He⁺, 1.5 bohr off the centre of a cavity of radius 3: a two-sided bound from Temple's inequality, and the terms that raise the lower bound

An electron moves at distance a from a nucleus A of charge 2, fixed on the z axis at z = −0.75. Its distance from the point B on that axis at z = 0.75 is b, and a hard wall confines it to b ≤ 3. E is the ground-state energy. In atomic units
  H = −∇²/2 + V, with V = −2/a.
The task is to bound E from both sides, without a basis set. Proved bounds are rounded outwards at each step, starting from unrounded values. The window and the final percentages come from the printed energies, and a number after “at most” is rounded up.

The configurations are |a − b| ≤ 1.5 ≤ a + b with b ≤ 3. Let c = (a² + b² − 2.25)/(2ab), the cosine of the angle between the directions to A and B. The lowest state is unique and has no nodes, so it is a function of a and b. With Δ = ∇²,
  |∇a|² = 1, |∇b|² = 1, ∇a·∇b = c, Δa = 2/a, Δb = 2/b.

Let E₁ be the next level among states of this form, or the start of their continuum if there is none. On these states (H − E)(H − E₁) ≥ 0, as no level lies between. For a trial state with mean ⟨H⟩ < E₁ and variance σ² = ⟨H²⟩ − ⟨H⟩², that gives
  ⟨H⟩ − σ²/(E₁ − ⟨H⟩) ≤ E ≤ ⟨H⟩ (Temple's inequality).
E₁ may be replaced by a proved lower bound that is still above ⟨H⟩, but not by a variational estimate, which is too high. So first bound E₁ from below.

Share the kinetic energy between K = −κ∇²/2 − 2/a and L = −η²∇²/2, with κ + η² = 1.
Take K first, without the wall. This is hydrogen-like, with levels −2/(κn²), and among all states with this angular momentum about the axis there is one with n = 1 below those with n = 2. So its two lowest levels are at least K₀ = −2/κ and K₁ = −1/(2κ).
Now take L. The kinetic energy's levels are η²j²/18, where for the two lowest of this symmetry j is the first zero of the Bessel function of order 1/2 (j² > 9.86) or 3/2 (j² > 20.19). So its two lowest levels are at least L₀ = 0.5477η² and L₁ = 1.121η².
By Weyl's inequality, E₁ is at least K₁ + L₀ and at least K₀ + L₁. Scan η from 0 to 0.95 in steps of 0.05. Some of the results, including the best, are:
  η | K₁ + L₀ | K₀ + L₁
  0 | −0.50 | −2.00
  0.3 | −0.51 | −2.10
  0.6 | −0.59 | −2.73
  0.9 | −2.19 | −9.62
  0.2 | −0.50 | −2.04
The best is η = 0.2, which proves E₁ ≥ −0.50.

So use E₁ ≥ −0.5. Now take ψ = wP exp(−S), where w = 9 − b² vanishes on the wall. For any function g,
  H(g exp(−S)) = (Wg + ∇S·∇g − Δg/2) exp(−S), with W = V + ΔS/2 − |∇S|²/2.
The variance is the mean square of Hψ/ψ − ⟨H⟩, the deviation of the local energy. Each round shows how much of it lies in a few regions, but chooses its term by scanning a fixed list of 11 terms for P and 2 for S. A constant in a denominator is tried at two values, and the better is used. Terms are ranked by the lower bound that they give. The best term, one of the next four, the one with the lowest ⟨H⟩ and a few drawn at random are shortlisted and optimized more thoroughly, and the best of them is kept. A large variational calculation, which is no part of the proof, is done first to set the regions and the constants, to measure gains and to judge when to stop.
The tables below are only computed. Those of the shortlists use unrounded values, and leave out near-ties with the best. For each state that is kept, P is optimized again after S is rounded, and ⟨H⟩ and σ² are enclosed by quadrature with rigorous error bounds.

Start with S = 1.9a and P = 1.
Then ⟨H⟩ ≈ −1.8593 and σ² ≤ 0.310. Temple's correction is at most 0.310/1.35 ≤ 0.230, which proves −2.090 ≤ E ≤ −1.859.

Round 1. The variance in a few regions, which may overlap, is:
  region | probability | share of σ² | mean deviation there
  a < 0.24 | 8% | 12% | −0.26
  a > 1.3 | 8% | 16% | −0.17
  b > 2.2 | 3% | 32% | −1.6
With all the parameters optimized again for each shortlisted term:
  term | its coefficient | ⟨H⟩ | σ² | lower bound
  b⁴ in P | 0.033 | −1.94342 | 0.0192 | −1.9567
  ab⁴ in P | 0.013 | −1.90886 | 0.192 | −2.0448
  1/(1 + a) in P | −46000 | −1.83435 | 0.269 | −2.0357
  b² in P | 0.17 | −1.93404 | 0.0682 | −1.9816
  b² in S | −0.15 | −1.94271 | 0.0212 | −1.9574
Keep b⁴ in P. Rounded, S = 2a and P = 1 + 0.032b⁴.
Then ⟨H⟩ ≈ −1.94329 and σ² ≤ 0.0196. Temple's correction is at most 0.0196/1.44 ≤ 0.0137, which proves −1.9570 ≤ E ≤ −1.9432.

Round 2. The variance in a few regions, which may overlap, is:
  region | probability | share of σ² | mean deviation there
  a < 0.24 | 8% | 4% | −0.056
  a > 1.3 | 8% | 42% | within ±0.005
  b > 2.2 | 7% | 44% | 0.07
With all the parameters optimized again for each shortlisted term:
  term | its coefficient | ⟨H⟩ | σ² | lower bound
  ab⁴ in P | no gain (meaning under about 1% of what is left to gain)
  b² in S | −0.097 | −1.944580 | 0.00380 | −1.94721
  a⁴ in P | 0.014 | −1.941850 | 0.0207 | −1.9562
  a² in S | −0.023 | −1.942642 | 0.0198 | −1.9564
  b²/(1 + a) in P | 0.051 | −1.943072 | 0.0157 | −1.95396
Keep b² in S. Rounded, S = 2a − 0.1b² and P = 1 + 0.0096b⁴.
Then ⟨H⟩ ≈ −1.944524 and σ² ≤ 0.00392. Temple's correction is at most 0.00392/1.44 ≤ 0.00273, which proves −1.94726 ≤ E ≤ −1.94452.

Round 3. The variance in a few regions, which may overlap, is:
  region | probability | share of σ² | mean deviation there
  a < 0.24 | 8% | 1% | −0.016
  a > 1.3 | 8% | 66% | 0.03
  b > 2.2 | 8% | 73% | 0.06
With all the parameters optimized again for each shortlisted term:
  term | its coefficient | ⟨H⟩ | σ² | lower bound
  b² in P | −0.060 | −1.944784 | 0.00161 | −1.94590
  a² in S | −0.0081 | −1.944523 | 0.00383 | −1.94718
  b²/(1 + a) in P | −0.010 | −1.944465 | 0.00379 | −1.94709
  a in P | −0.16 | −1.944348 | 0.00348 | −1.94676
  a²b² in P | 0.0018 | −1.944480 | 0.00388 | −1.94717
Keep b² in P. Rounded, S = 2a − 0.17b² and P = 1 + 0.0064b⁴ − 0.06b².
Then ⟨H⟩ ≈ −1.944807 and σ² ≤ 0.00159. Temple's correction is at most 0.00159/1.44 ≤ 0.00111, which proves −1.94592 ≤ E ≤ −1.94480.

Round 4. The variance in a few regions, which may overlap, is:
  region | probability | share of σ² | mean deviation there
  a < 0.24 | 8% | 5% | 0.009
  a > 1.3 | 8% | 58% | 0.03
  b > 2.2 | 7% | 68% | 0.02
With all the parameters optimized again for each shortlisted term:
  term | its coefficient | ⟨H⟩ | σ² | lower bound
  a in P | −0.086 | −1.9448689 | 0.00138 | −1.945825
  a²b² in P | −0.0043 | −1.9448757 | 6.68×10⁻⁴ | −1.945338
  ab⁴ in P | −0.0015 | −1.9450263 | 2.62×10⁻⁴ | −1.945208
  a⁴ in P | −0.0034 | −1.9446413 | 0.00143 | −1.945633
Keep ab⁴ in P. Rounded, S = 1.992a − 0.22b² and P = 1 + 0.0101b⁴ − 0.11b² − 0.0015ab⁴.
Then ⟨H⟩ ≈ −1.9450231 and σ² ≤ 2.70×10⁻⁴. Temple's correction is at most 2.70×10⁻⁴/1.44 ≤ 1.88×10⁻⁴, which proves −1.945212 ≤ E ≤ −1.945023.

Round 5. The variance in a few regions, which may overlap, is:
  region | probability | share of σ² | mean deviation there
  a < 0.24 | 8% | 1% | −0.0016
  a > 1.3 | 8% | 80% | −0.001
  b > 2.2 | 7% | 81% | 0.009
With all the parameters optimized again for each shortlisted term:
  term | its coefficient | ⟨H⟩ | σ² | lower bound
  1/(1 + a) in P | −0.0068 | −1.9450146 | 2.70×10⁻⁴ | −1.945201
  a in P | −0.012 | −1.9450277 | 2.55×10⁻⁴ | −1.945204
  a²b² in P | 0.0011 | −1.9450373 | 2.37×10⁻⁴ | −1.945202
  a⁴ in P | 0.0020 | −1.9450372 | 1.46×10⁻⁴ | −1.945138
  a³b² in P | 0.00064 | −1.9450584 | 1.36×10⁻⁴ | −1.945152
  a² in P | −0.0027 | −1.9450048 | 2.87×10⁻⁴ | −1.945203
Keep a⁴ in P, although a³b² in P gives a lower ⟨H⟩. Rounded, S = 1.988a − 0.23b² and P = 1 + 0.0113b⁴ − 0.122b² − 0.00201ab⁴ + 0.00194a⁴.
Then ⟨H⟩ ≈ −1.9450341 and σ² ≤ 1.54×10⁻⁴. Temple's correction is at most 1.54×10⁻⁴/1.44 ≤ 1.07×10⁻⁴, which proves −1.945142 ≤ E ≤ −1.945034.
In one more round, the best term closes less than a fifth of the gap from the last table's best bound to the large calculation's E, so stop here.

The window is 1.1×10⁻⁴ wide. The large variational calculation gives E ≈ −1.945070 and E₁ ≤ −0.26 (computed). So 67% of the window lies below E, and a better bound on E₁ could cut Temple's correction by at most 15%.